Extended Bose–Hubbard model on the triangular lattice at filling 1/2

Each site of the infinite triangular lattice holds any number of bosons, n = b†b. A site has 6 neighbours.
H = −Σ_⟨ij⟩ K_ij + ¼ Σ_⟨ij⟩ n_i n_j + Σ u_i, with K_ij = b_i†b_j + h.c. and u = (5/2)n(n − 1).
Bound e, the lowest energy per site at mean density ⟨n⟩ = 1/2.

Bounds and percentage ranges are rounded outwards (lower ends down, upper ends up). Gaps and other percentages come from the printed numbers.

Anderson's bound writes H as a sum of overlapping cluster Hamiltonians h, each at least its lowest level. A chemical potential handles the density: replacing u by v = u + 3n shifts e by 1.5. Each h conserves N = Σ n, so small N can be diagonalized (levels at or near the minimum are rounded down, to certified floors). For the tail of large N, h is bounded by a sum of one-site floors, since ±K_ij ≤ n_i + n_j, and n_i n_j ≥ 0.
A bond has h = −K₁₂ + ¼n₁n₂ + (1/6)(v₁ + v₂). On |1, 1⟩, |2, 0⟩ (symmetrized) it is [5/4, −2; −2, 11/6]. For N = 0…3 the lowest levels are 0, −0.5001, −0.479, 0.07. For whole n the floor is (5/12)n² − (11/12)n ≥ 0.6n − 41/30 on each end, so h ≥ 0.6N − 41/15, which is at least −0.3334 from N = 4 on. So e ≥ −1.5 + 3 × (−0.5001) ≥ −3.001.

For the star of bonds around a site, let h be 0.56u + 1.82n at the centre, plus the mean of 0.44u + 1.81n − 3K + 0.75n n_centre over its 6 neighbours. For N = 0…6 the lowest levels are 0, −0.38, −0.592, −0.6867, −0.686, −0.601, −0.436, and none is below −0.197 from there to N = 14. For whole n the floor is 1.4n² − 2.58n ≥ 0.6n − 1.78 on the centre and (11/60)n² − (229/600)n ≥ 0.6n − 1.295 on each of 6 tips, so h ≥ 0.6N − 9.55, which is at least −0.55 from N = 15 on. The stars add up to H with u replaced by u + 3.63n, so e ≥ −1.815 − 0.6867 ≥ −2.502.

Trial states bound e from above. The best Gutzwiller product of one-site states that was found has probabilities P(0), P(1), … ≈ 0.566, 0.371, 0.059, 0.004, <0.001, … with |⟨b⟩| = 0.69. From its unrounded amplitudes, on-site energy 0.35013, neighbours' interaction 0.1875 and hopping −2.88758 give e ≤ −2.349. Products of clusters of 2 sites, holding 1/6 of the bonds, give −2.354. Those of 3 sites, holding 1/3 of the bonds, give −2.360. Those of 4 sites, holding 5/12 of the bonds, give −2.363.

In the table, a cluster's bonds first have equal weights within a class, each with its share of its ends. Then each u, n, K_ij and n_i n_j gets its own weight. The chemical potential is optimized for every entry. Sectors up to the listed N are certified one by one, on symmetric states, which hold the lowest level by Perron–Frobenius. A star's rim is the bonds among its tips. Gaps from the reweighted bounds to −2.363 are relative to T = 2.88, the size of the hopping energy in the cluster product.
clusters | sites | N ≤ | states in the largest sector | e ≥ (equal) | e ≥ (reweighted) | gap | seconds
bonds | 2 | 24 | 13 | −3.001 | −3.001 | 22% | 0.06
triangles | 3 | 7 | 8 | −2.673 | −2.673 | 11% | 0.03
two triangles on one bond | 4 | 8 | 55 | −2.649 | −2.646 | 9.8% | 0.1
stars | 7 | 14 | 388 | −2.504 | −2.502 | 4.8% | 0.5
stars with their rims | 7 | 14 | 3513 | −2.513 | −2.501 | 4.8% | 1

Once averaged over the lattice's symmetries, a state has the same ⟨n⟩, ⟨u⟩ and ⟨K⟩ throughout each class, and reweighting exploits that. The optimum of the equally weighted stars with their rims has these uncertified averages:
part | averages | its best share of the class's u or K
α: 1 site of degree 6 | ⟨n⟩ = 0.50, ⟨u⟩ = 0.290 | 0.55
β: 6 sites of degree 3 | ⟨n⟩ = 0.50, ⟨u⟩ = 0.262 | 0.45
6 bonds α–β | ⟨K⟩ = 0.97 | 1.00
6 bonds β–β | ⟨K⟩ = 0.98 | <0.01
After reweighting, ⟨u⟩ = 0.279 on sites and ⟨K⟩ = 0.97 to 0.98 on bonds. Leaving the weights of n, of u or of the bonds unoptimized gives −2.505, −2.508 or −2.512. With all weights free, also making equivalent sites agree on every P(n) up to n = 4 adds nothing visible. At the reweighted optimum (−2.501) the 7-site cluster has N = 3 and 4 with weights 0.50 and 0.50, and P(n) ≈ 0.554, 0.393, 0.051, 0.002, <0.001, … on a site of degree 6, against 0.564, 0.375, 0.058, 0.003, <0.001, … in the cluster product. Thus −2.501 ≤ e ≤ −2.363, and the Gutzwiller bound is too high by 0.48% to 5.3% of T.

With the hopping scaled by s, using reweighted stars with their rims:
s | e ≥ | Gutzwiller e ≤ | its largest |⟨b⟩|
1/4 | −0.394 | −0.301 | 0.63
1/2 | −1.064 | −0.940 | 0.67
3/4 | −1.775 | −1.634 | 0.69
5/4 | −3.236 | −3.076 | 0.70
3/2 | −3.974 | −3.808 | 0.70
2 | −5.459 | −5.284 | 0.70
As e is concave in s, the true hopping energy at s = 1 is at least (−5.459 + 2.363)/1 = −3.096 and at most (−2.363 + 0.394)/0.75 < −2.625.